Free energy of a lattice gas with plaquette interactions

Each site of the infinite square lattice is empty (0) or occupied (1). Every 2×2 block has Boltzmann weight 1 with no particle or just a pair along y; 2 with one particle; and is otherwise forbidden. Bound κ = lim Z^(1/N), where Z sums these weights on a rectangle of N sites with free boundaries. The free energy per site is −kT ln κ.

Bounds are rounded outwards (lower ones down, upper ones up), and the gaps between them come from the printed numbers.

Let λₙ and μₙ be the growth factors of Z per row on an open strip and on a cylinder, with rows of n sites along y. Building Z column by column instead uses a matrix S that is symmetric, because the weights are mirror symmetric. Rayleigh's principle for S, with half of a strip as trial vector, gives κ^(n−m) ≥ λₙ/λₘ for odd m < n, and tr Sⁿ gives κⁿ ≤ μₙ for even n (Calkin–Wilf).

Each growth factor is the top eigenvalue of a transfer matrix T. Rows equivalent under spatial symmetry form one class, as do those joined by a slash, which continue alike. Entry (i, j) sums the weights of all rows of class j that can follow one of class i. Rows that are forbidden, or that nothing can follow, are left out.

Strip of 1, on 0, 1: T = [1 1; 1 1], so λ₁ = 2.
Strip of 2, on 00, 01, 11: T = [1 4 1; 2 0 0; 1 0 0] has the characteristic factor x² − x − 9, so λ₂ = (1 + √37)/2 ≈ 3.5414.
Cylinder of 2, joined both ways round, on 00, 01, 11: T = [1 8 1; 4 0 0; 1 0 0] has the characteristic factor x² − x − 33, so μ₂ = (1 + √133)/2 ≈ 6.2663.
Strip of 3, on 000, 001, 010/101, 011, 111: T = [1 4 8 4 1; 2 4 0 0 0; 4 0 0 0 0; 2 0 0 0 0; 1 0 0 0 0] has the characteristic factor x³ − 5x² − 45x + 164, so λ₃ ≈ 8.0587.
Cylinder of 3, on 000, 001/011, 111: T = [1 24 1; 4 0 0; 1 0 0] has the characteristic factor x² − x − 97, so μ₃ = (1 + √389)/2 ≈ 10.362.
Strip of 4, on 0000, 0001, 0010, 0011, 0101, 0110/1001/1011, 0111, 1111: T = [1 4 8 4 16 16 4 1; 2 4 8 4 0 0 0 0; 4 8 0 0 0 0 0 0; 2 4 0 0 0 0 0 0; 8 0 0 0 0 0 0 0; 4 0 0 0 0 0 0 0; 2 0 0 0 0 0 0 0; 1 0 0 0 0 0 0 0] maps (144, 63, 60, 30, 64, 32, 16, 8) to (2604, 1140, 1080, 540, 1152, 576, 288, 144), so 1080/60 ≤ λ₄ ≤ 1140/63. Numerically, λ₄ ≈ 18.049.
Cylinder of 4, on 0000, 0001, 0011/0111, 0101, 1111: T = [1 16 32 32 1; 4 16 0 0 0; 4 0 0 0 0; 16 0 0 0 0; 1 0 0 0 0] has the characteristic factor x³ − 17x² − 689x + 10256, so μ₄ ≈ 28.551.
Cylinder of 6, on 000000, 000001, 000011, 000101, 000111, 001001/001011/010111/011011, 001111/011111, 010101, 111111: T = [1 24 24 96 24 384 48 128 1; 4 48 32 64 16 0 0 0 0; 4 32 16 0 0 0 0 0 0; 16 64 0 0 0 0 0 0 0; 4 16 0 0 0 0 0 0 0; 16 0 0 0 0 0 0 0 0; 4 0 0 0 0 0 0 0 0; 64 0 0 0 0 0 0 0 0; 1 0 0 0 0 0 0 0 0] maps (138, 35, 14, 32, 8, 16, 4, 64, 1) to (19107, 4856, 1896, 4448, 1112, 2208, 552, 8832, 138), so 1896/14 ≤ μ₆ ≤ 1112/8. Numerically, μ₆ ≈ 138.37.

Each eigenvalue lies between a Rayleigh quotient and the largest ratio (Tv)ᵢ/vᵢ of a positive vector (Collatz–Wielandt), and what follows uses those enclosures unrounded, or the exact values. The table skips some odd n, takes the best m, and gives the least gap so far in ln κ over the estimated entropy, Δ ≈ 0.28 per site.
n | m | κ ≥ | κ ≤ | gap/Δ | time
2 | 1 | 1.7706 | 2.5033 | 124% | <0.01 s
3 | 1 | 2.0073 | – | 79% | <0.01 s
4 | 3 | 2.2397 | 2.3116 | 11% | <0.01 s
5 | 3 | 2.2534 | – | 9.1% | <0.01 s
6 | 3 | 2.2520 | 2.2743 | 3.3% | <0.01 s
8 | 5 | 2.2550 | 2.2638 | 1.4% | <0.01 s
10 | 7 | 2.2562 | 2.2603 | 0.65% | 0.01 s
12 | 9 | 2.2568 | 2.2589 | 0.33% | 0.04 s
14 | 11 | 2.25713 | 2.25820 | 0.17% | 0.2 s
15 | 13 | 2.25731 | – | 0.14% | 0.1 s
16 | 13 | 2.25727 | 2.25789 | 0.092% | 0.9 s

Parity matters here: λ₃/λ₂ = 2.276 exceeds κ and μ₃^(1/3) = 2.180 is below κ. The trial vector may also weight the states 0, 1 along each side of the strip: (3, 1) lifts √(λ₃/λ₁) from 2.0073 to 2.2113, and (4, 3) lifts √(λ₅/λ₃) from 2.2534 to 2.2555. Strips and cylinders with rows along x give 2.255 ≤ κ ≤ 2.271 up to n = 10.

Altogether 2.25731 ≤ κ ≤ 2.25789, so 0.81417 ≤ ln κ ≤ 0.81444. With all weights raised to the powers 1 ∓ 0.05, μ₁₆ gives κ ≤ 2.19872 and κ ≤ 2.31964. As ln κ is convex in that power, chords to κ ≥ 2.25731 bound its slope, the mean log weight per site: 0.525 ≤ ⟨ln w⟩ ≤ 0.545. So the entropy has 0.269 ≤ ln κ − ⟨ln w⟩ ≤ 0.290.